Ground-state bootstrap of a soft mode with two components

On the whole of ℝ², with ħ = 1, H = ½(p_x² + p_y²) + V and
  V = −(x² + y²) + 0.25(x² + y²)² − x.
Bound the ground energy E₀ on both sides.

Bounds, including derived ones, are rounded outwards (lower ones down, upper ones up). Widths and growth factors come from the printed numbers, and keep two significant digits.

Expanded, V = 0.25x⁴ + 0.5x²y² + 0.25y⁴ − x² − y² − x. The ground state is invariant under y → −y. The partial derivatives of V are
  V_x = x³ + xy² − 2x − 1
  V_y = x²y + y³ − 2y
Stationarity, ⟨[H, O]⟩ = 0, gives
  O = xp_x: ⟨p_x²⟩ = ⟨x⁴⟩ + ⟨x²y²⟩ − 2⟨x²⟩ − ⟨x⟩
  O = yp_y: ⟨p_y²⟩ = ⟨x²y²⟩ + ⟨y⁴⟩ − 2⟨y²⟩
  O = p_x: ⟨x³⟩ + ⟨xy²⟩ − 2⟨x⟩ − 1 = 0
So E₀ = ⟨ε⟩, with ε = 0.75x⁴ + 1.5x²y² + 0.75y⁴ − 2x² − 2y² − 1.5x.

Every state has ⟨O†O⟩ ≥ 0, and the ground state also has ⟨O†[H, O]⟩ ≥ 0, as O cannot lower its energy. For O = ∂_x + W, with a polynomial W, these are ⟨P⟩ ≥ 0 and ⟨N⟩ ≥ 0, where
  P = xV_x + W² − W_x, N = ½V_xx − 2WV_x + 0.5|∇W|², and likewise in the other variables.

From below:
  O = ∂_x − 1.7 + 0.19x + 0.65x² + 0.65y²: P₁ = 1.4225x⁴ + 1.845x²y² + 0.4225y⁴ + 0.247x³ + 0.247xy² − 4.1739x² − 2.21y² − 2.946x + 2.7
  O = ∂_y + 0.55y: P₂ = x²y² + y⁴ − 1.6975y² − 0.55
  ε − 0.5P₁ − 0.5P₂ = 0.03875x⁴ + 0.0775x²y² + 0.03875y⁴ − 0.1235x³ − 0.1235xy² + 0.08695x² − 0.04625y² − 0.027x − 1.075
This equals −1.166 + vᵀGv, where the positive pivots of G's Gaussian elimination show that it is a sum of squares:
  v = (x² + y², x, 1), G = [0.03875, −0.06175, −0.023125; −0.06175, 0.1332, −0.0135; −0.023125, −0.0135, 0.091], pivots ≈ 0.039, 0.035, 0.0043
Hence E₀ ≥ −1.166.

From above:
  O = ∂_x − 0.34 − 0.78x − 0.2x² + 0.17y² + 0.52x³ + 0.38xy²: P₃ = 0.2704x⁶ + 0.3952x⁴y² + 0.1444x²y⁴ − 0.208x⁵ + 0.0248x³y² + 0.1292xy⁴ + 0.2288x⁴ + 0.3392x²y² + 0.0289y⁴ − 0.0416x³ − 0.5236xy² − 2.8156x² − 0.4956y² − 0.0696x + 0.8956
  O = ∂_x + 0.82x − 0.12x² − 0.29y² + 0.16x³ + 0.18xy²: N₄ = −0.32x⁶ − 0.68x⁴y² − 0.36x²y⁴ + 0.24x⁵ + 0.82x³y² + 0.58xy⁴ − 0.8848x⁴ − 0.7688x²y² + 0.0162y⁴ − 0.2752x³ − 1.052xy² + 4.9624x² + 0.2358y² + 1.4432x − 0.6638
  O = ∂_y − 0.46y − 0.36xy + 0.56x²y + 0.39y³: P₅ = 0.3136x⁴y² + 0.4368x²y⁴ + 0.1521y⁶ − 0.4032x³y² − 0.2808xy⁴ + 0.6144x²y² + 0.6412y⁴ + 0.3312xy² − 0.56x² − 2.9584y² + 0.36x + 0.46
  O = ∂_y + 0.86y + 0.28xy + 0.03x²y + 0.07y³: N₆ = −0.06x⁴y² − 0.2x²y⁴ − 0.14y⁶ − 0.56x³y² − 0.56xy⁴ + 0.00045x⁴ − 1.5919x²y² − 1.41795y⁴ + 0.0084x³ + 1.1956xy² + 0.565x² + 5.1598y² + 0.2408x − 0.6302
  −ε − 1.4P₃ − 1.2N₄ − 0.98P₅ − 1.1N₆ − 0.43V_x = 0.00544x⁶ + 0.021392x⁴y² + 0.021776x²y⁴ + 0.004942y⁶ + 0.0032x⁵ − 0.007584x³y² + 0.014304xy⁴ − 0.009055x⁴ + 0.096658x²y² + 0.121469y⁴ − 0.05076x³ − 0.074296xy² − 0.08574x² − 0.365668y² + 0.10792x + 0.21514
This equals −0.1 + Σ vᵀGv:
  v = (xy², x³, y², x², x, 1), G = [0.030776, 0.002696, 0.007152, −0.006, −0.006, −0.006; 0.002696, 0.00544, 0.002208, 0.0016, −0.02, −0.005; 0.007152, 0.002208, 0.121469, 0.054329, −0.031148, −0.182834; −0.006, 0.0016, 0.054329, 0.030945, −0.02038, −0.085; −0.006, −0.02, −0.031148, −0.02038, 0.08426, 0.05396; −0.006, −0.005, −0.182834, −0.085, 0.05396, 0.31514], pivots ≈ 0.031, 0.0052, 0.12, 0.0035, 0.0035, 0.038
  v = (y³, x²y), G = [0.004942, −0.0045; −0.0045, 0.016], pivots ≈ 0.0049, 0.012
Hence E₀ ≤ 0.1.

Give weight 1 to x and y and weight 2 to each momentum. Both conditions, for all O up to a total weight, and stationarity, for products of two such O, form a semidefinite program in the moments. Its least and greatest ⟨H⟩ bound E₀, and its duals are checked exactly. The width between the bounds is relative to the zero-point energy, E₀ − min V ≈ 1.51.

constraints | free moments | lower | upper | width | seconds
⟨V⟩ with position moments only | 8 | −2.5226 | none | — | 0.02
weight 2, without ⟨O†[H, O]⟩ ≥ 0 | 7 | −1.15 | none | — | 0.02
weight 2 (8 operators) | 9 | −1.15 | 0.08 | 0.81 | 0.05
weight 3 (16 operators) | 19 | −1.0124 | −0.951 | 0.041 | 0.09
weight 4 (30 operators) | 29 | −1.008628 | −1.0074 | 8.1×10⁻⁴ | 0.2
weight 5 (50 operators) | 47 | −1.00854872 | −1.00854838 | 2.3×10⁻⁷ | 1

Trial states give E₀ ≤ −0.971 (Hartree product) and E₀ ≤ −1.00854859 (44 oscillator states a variable). The bootstrap's upper bound passes the first at weight 4.

With constraints left out at weight 4, each bound's distance from the opposite end of the best interval, [−1.00854872, −1.00854859], grows by the factor in brackets:

restriction | lower | upper
momenta appear in no product | −1.021 (×160) | −0.21 (×700)
no product of two momenta | −1.00888 (×4.2) | −1.0063 (×2.0)
no O above weight 2 mixes variables | −1.0184 (×120) | −0.962 (×41)
⟨O†O⟩ only without momenta | −1.13 (×1500) | −0.979 (×26)
⟨O†[H, O]⟩ ≥ 0 only to weight 3, stationarity kept | −1.0118 (×41) | −0.958 (×44)

The same constraints bound other means. The further columns are uncertified.

mean of | certified at weight 4 | a loose optimum at weight 2, without ⟨O†[H, O]⟩ ≥ 0 | Hartree product state
x | [1.2121, 1.2143] | 1.06 | 1.23
x² | [1.7836, 1.7863] | 1.43 | 1.80
y² | [0.54143, 0.54187] | 0.88 | 0.49
x²y² | [0.80304, 0.80405] | 1.10 | 0.87
x⁴ | [4.8817, 4.8907] | 3.63 | 4.88
p_x² | [0.9050, 0.9081] | 0.80 | 0.93

O = y − 0.22xy + 0.02x²y − 0.04y³ has zero mean, ⟨O[H, O]⟩ ≤ 0.2635 and ⟨O²⟩ ≥ 0.2979, so E₁ − E₀ ≤ 0.885 (diagonalization gives 0.879). The variance of y is at least 0.541, so the dipole sum rule makes its polarizability at least 4 × 0.541² ≥ 1.170. The harmonic approximation min V + ½Σω, with min V ≈ −2.5225 and ω ≈ 0.786, 2.420, gives −0.9195, which is provably too high.